Glauber dynamics of the Ising model with mixed couplings on the anisotropic triangular lattice

Every site of the anisotropic triangular lattice (each site has 4 slanted bonds and 2 horizontal bonds) has a spin + or −. A configuration's weight has a factor 4/3 per slanted bond with equal spins and 2/3 per horizontal bond with equal spins. At rate 1 each site is redrawn given the rest. Bound the generator's least nonzero decay rate Δ, for all large periodic systems whose sides are multiples of 6 cells.

All bounds and ranges are rounded outwards (lower limits down, upper ones up). The percentage width comes from the printed bounds.

Dobrushin's bound. A one-site difference between two coupled copies heals at rate 1. It spreads to a neighbour no faster than its influence, the total variation by which it changes that neighbour's law. So Δ ≥ 1 − Σ influence. Throughout, outside neighbours are treated as independent, even if shared or adjacent, which only adds cases. A site's law, as one neighbour (the partner) changes, with one row for each value of its odds:
other neighbours | odds +:− without the partner | P(+) if the partner is +, − | influence (decimals rounded up)
slanted bond (largest only):
slanted +++, horizontal ++ | 256:243 | 1024/1753, 64/145 | 0.1428
slanted +++, horizontal +− | 64:27 | 256/337, 16/25 | 1008/8425
slanted ++−, horizontal ++ | 16:27 | 64/145, 4/13 | 252/1885
slanted ++−, horizontal +− | 4:3 | 16/25, 1/2 | 7/50
slanted +−−, horizontal +− | 3:4 | 1/2, 9/25 | 7/50
slanted +−−, horizontal −− | 27:16 | 9/13, 81/145 | 252/1885
slanted −−−, horizontal +− | 27:64 | 9/25, 81/337 | 1008/8425
slanted −−−, horizontal −− | 243:256 | 81/145, 729/1753 | 0.1428
horizontal bond (largest only):
slanted ++++, horizontal + | 512:243 | 1024/1753, 256/337 | 0.1756
slanted +++−, horizontal + | 32:27 | 64/145, 16/25 | 144/725
slanted +++−, horizontal − | 8:3 | 16/25, 4/5 | 4/25
slanted ++−−, horizontal + | 2:3 | 4/13, 1/2 | 5/26
slanted ++−−, horizontal − | 3:2 | 1/2, 9/13 | 5/26
slanted +−−−, horizontal + | 3:8 | 1/5, 9/25 | 4/25
slanted +−−−, horizontal − | 27:32 | 9/25, 81/145 | 144/725
slanted −−−−, horizontal − | 243:512 | 81/337, 729/1753 | 0.1756
With the largest influences rounded up, 1 − (4·0.1428 + 2·144/725) gives Δ ≥ 0.0315.

Pairs. Minus the generator is a sum H of projectors hₓ = 1 − (conditional average over site x), which commute unless adjacent, so H² ≥ H + Σ{h,h′} over bonds. Also {h,h′} ≥ −c(h + h′), with c the two sites' maximal correlation given the rest. The largest distinct values:
bond | their odds without each other | joint weights | c²
slanted | 256:243, 256:243 | [[65536,46656], [46656,59049]] | 0.02038
horizontal | 32:27, 32:27 | [[1024,1296], [1296,729]] | 933120²/(2320·2025·2320·2025) = 20736/525625
So the largest c on each bond equals the largest influence, and this gains nothing on Dobrushin.

The coefficient of h may depend on the other sites, which h leaves alone. An exact check shows {h,h′} + ah + a′h′ ≥ 0 with these a, listed by the site's odds without its partner, for partner +, −:
slanted bond: 256:243 → 0.149, 0.138; 64:27 → 0.146, 0.11; 243:256 → 0.138, 0.149; 16:3 → 0.099, 0.074; 16:27 → 0.13, 0.141; 27:16 → 0.141, 0.13; 27:64 → 0.11, 0.146; 4:3 → 0.147, 0.136; 3:1 → 0.134, 0.101; 3:4 → 0.136, 0.147; 3:16 → 0.074, 0.099; 1:3 → 0.101, 0.134
horizontal bond: 512:243 → 0.155, 0.227; 128:27 → 0.095, 0.255; 243:512 → 0.227, 0.155; 32:27 → 0.189, 0.212; 8:3 → 0.143, 0.215; 27:32 → 0.212, 0.189; 27:128 → 0.255, 0.095; 2:3 → 0.211, 0.181; 3:2 → 0.181, 0.211; 3:8 → 0.215, 0.143
Over its bonds, a site's a add up, for example, to 0.138 + 3·0.13 + 2·0.189 = 0.906 amid slanted +++−, horizontal ++; 0.11 + 3·0.147 + 0.212 + 0.143 = 0.906 amid slanted +++−, horizontal +−; 2·0.141 + 2·0.101 + 2·0.211 = 0.906 amid slanted ++−−, horizontal ++; 2·0.136 + 2·0.136 + 0.181 + 0.181 = 0.906 amid slanted ++−−, horizontal +−; 2·0.141 + 2·0.101 + 2·0.211 = 0.906 amid slanted ++−−, horizontal −−; 0.11 + 3·0.147 + 0.212 + 0.143 = 0.906 amid slanted +−−−, horizontal +−; 0.138 + 3·0.13 + 2·0.189 = 0.906 amid slanted +−−−, horizontal −−. The largest possible sum is 0.906, so Δ ≥ 0.094.

Clusters. A semidefinite program shares the products in H² among the bonds and the connected sets of k sites, so that each set's Σb{h,h′} + Σah is ≥ 0 for every boundary. Then Δ ≥ 1 − Σa, summed over the sets that contain a site.
k | shapes | boundary cases | Δ ≥ (each a constant) | Δ ≥ (each a depends on the neighbours) | unknowns in the latter | seconds
2 | 2 | 133 | 0.0317 | 0.0966 | 44 | 0.1
3 | 4 | 2394 | 0.506 | 0.526 | 274 | 12
Without the positive products of non-neighbours, k = 3 gives 0.526.

Upper bound. Δ ≤ ⟨H²⟩/⟨H⟩ for any test function. Take Σεₓuₓ, with u = 1, −1 on +, − and ε having phases in multiples of π/3 whose differences have mean cosine 1/2 on slanted bonds and −1/2 on horizontal bonds (averaging over the pattern's symmetric images gives every such bond that mean). With dₓ = hₓuₓ, the ratio is 1 + 2Σ_bonds Re(ε*ε′)⟨dd′⟩/Σ_sites |ε|²⟨d²⟩. Each average lies between its extremes over all boundary conditions of a surrounding patch:
patch | ⟨d²⟩ | ⟨dd′⟩ slanted | ⟨dd′⟩ horizontal | Δ ≤
10 sites (0.04 s) | 0.825 to 0.904 | −0.12 to −0.104 | 0.152 to 0.168 | 0.602
14 sites (0.09 s) | 0.848 to 0.893 | −0.117 to −0.107 | 0.154 to 0.167 | 0.588
20 sites (2 s) | 0.88 to 0.888 | −0.114 to −0.11 | 0.158 to 0.163 | 0.575
Per cell, the last is 1 + (−2·0.11 − 0.158)/(0.888). So 0.526 ≤ Δ ≤ 0.575, a width of 8.5% of the upper bound.